Lower bounds from smaller clusters, for charges (−1, −1, −1, +3) of masses (5, 5, 1.5, 1) in a plane

Four point charges move in a continuous plane, with H = Σ pᵢ²/2mᵢ + Σᵢ<ⱼ qᵢqⱼ/rᵢⱼ and ħ = 1. Particles 1 to 4 have charges −1, −1, −1, +3 and masses 5, 5, 1.5, 1. E is the bottom of the spectrum, at zero total momentum, with identical particles symmetric in space. Labels such as 14 name groups of particles. Bound E by splitting H.

Bounds are rounded outwards (lower ones down, upper ones up), with each ν in the sums over pairs rounded down. Gaps, and percentages of them, come from the printed numbers.

If H is split into pieces, E is at least the sum of their ground energies. An attraction −g/r with kinetic energy νk²/2, where the momentum k is conjugate to the separation, has the ground energy −2g²/ν. An isolated pair has ν = 1/mᵢ + 1/mⱼ:
attracting pairs | g | ν | energy alone
14, 24 | 3 | 1.2 | −15
34 | 3 | 5/3 | −10.8

Drop the repulsions (12, 13, 23) and divide each particle's kinetic energy equally among its attractions. Rounded down, the pairs get ν₁₄ = ν₂₄ = 8/15; ν₃₄ = 1, so E ≥ −2[2 × 9/(8/15) + 9/1] = −85.50. Better, particle 4 gives 0.49 to 14, 0.49 to 24 and 0.02 to 34. Then ν₁₄ = ν₂₄ = 0.69; ν₃₄ = 0.6866, and E ≥ −2[2 × 9/0.69 + 9/0.6866] ≥ −78.40.

At zero total momentum p₁ can be eliminated, and any combination Σcₙpₙ with cⱼ − cᵢ = 1 (and c₁ = 0) is conjugate to the separation of i and j. A semidefinite program picks
k₁₄ = 0.478p₂ + 0.491p₃ + p₄, ν₁₄ = 0.875
k₂₄ = −0.478p₂ + 0.013p₃ + 0.522p₄, ν₂₄ = 0.875
k₃₄ = −0.735p₃ + 0.265p₄, ν₃₄ = 1.212
To three decimals, Σνk² is 0.4p₂² + 0.866p₃² + 1.199p₄² + 0.4p₂·p₃ + 0.4p₂·p₄ + 0.399p₃·p₄, and twice the kinetic energy is 0.4p₂² + 0.867p₃² + 1.2p₄² + 0.4p₂·p₃ + 0.4p₂·p₄ + 0.4p₃·p₄. Unrounded, the latter minus the former is positive semidefinite. So E ≥ −2[2 × 9/0.875 + 9/1.212] ≥ −56.00.

A triple can also keep part of a repulsion. Each takes a positive part of the kinetic form, which fixes its three ν (rounded here, with their shares of the isolated values; the rest of each is spent in triples that lack that pair). Its energy is at least inf (hφ)/φ for its Hamiltonian h and any φ > 0 (Barta). Here log φ is a polynomial of 255 terms in compactified distances, and Bernstein expansions verify the infimum. With optimized shares:
124: potential −2.07/r₁₄ − 2.07/r₂₄ + 1/r₁₂, with ν₁₄ = 0.8070 (67%), ν₂₄ = 0.8070 (67%), ν₁₂ = 0.1997 (50%). Its pair 14 alone would have −10.62, and the triple is above −17.949.
134 (and likewise 234): potential −0.93/r₁₄ − 1.5/r₃₄ + 1/r₁₃, with ν₁₄ = 0.3248 (27%), ν₃₄ = 0.7270 (44%), ν₁₃ = 0.2586 (30%). Its pair 34 alone would have −6.190, and the triple is above −7.519.
So E ≥ −17.949 − 2 × 7.519 ≥ −32.99.

From above, 200 correlated Gaussians give E ≤ −31.09, in ball arithmetic. Relative to that energy:
pieces | E ≥ | gap | seconds
pairs, equal shares | −85.50 | 175% | –
pairs, tuned shares | −78.40 | 152% | –
pairs, mixed momenta | −56.00 | 80% | 0.02
triples | −32.99 | 6.1% | 100
Thus −32.99 ≤ E ≤ −31.09, from the row for triples. Triples close 92% of the gap that pairs leave.

The rest is uncertified. The triples' own trial energies add up to −32.61, so up to about 20% of their gap comes from bounding them, and the rest from the splitting. With the repulsions dropped, the best triples would give about −53.7. In the Gaussian state the repulsion is 6.87 (12) and 8.72 (13, 23), or 63% of the pairs' gap of 24.91. Each triple's mean in that state exceeds its bound. The last column is the loss, relative to |E|, of the best splitting without that triple and its copies.
triple | mean | excess, over all copies | loss without it
124 | −17.413 | 0.536 | 29%
134 (×2) | −6.839 | 1.360 | 38%

The relaxations' optimal ⟨1/r⟩, beside the Gaussian state's:
pairs | coupling | pairs' optimum | triples' optimum | Gaussians
12 | +1 | dropped | 6.4 | 6.87
13, 23 | +1 | dropped | 3.9 | 4.36
14, 24 | −3 | 13.7 | 10 | 10.1
34 | −3 | 9.90 | 6.2 | 5.71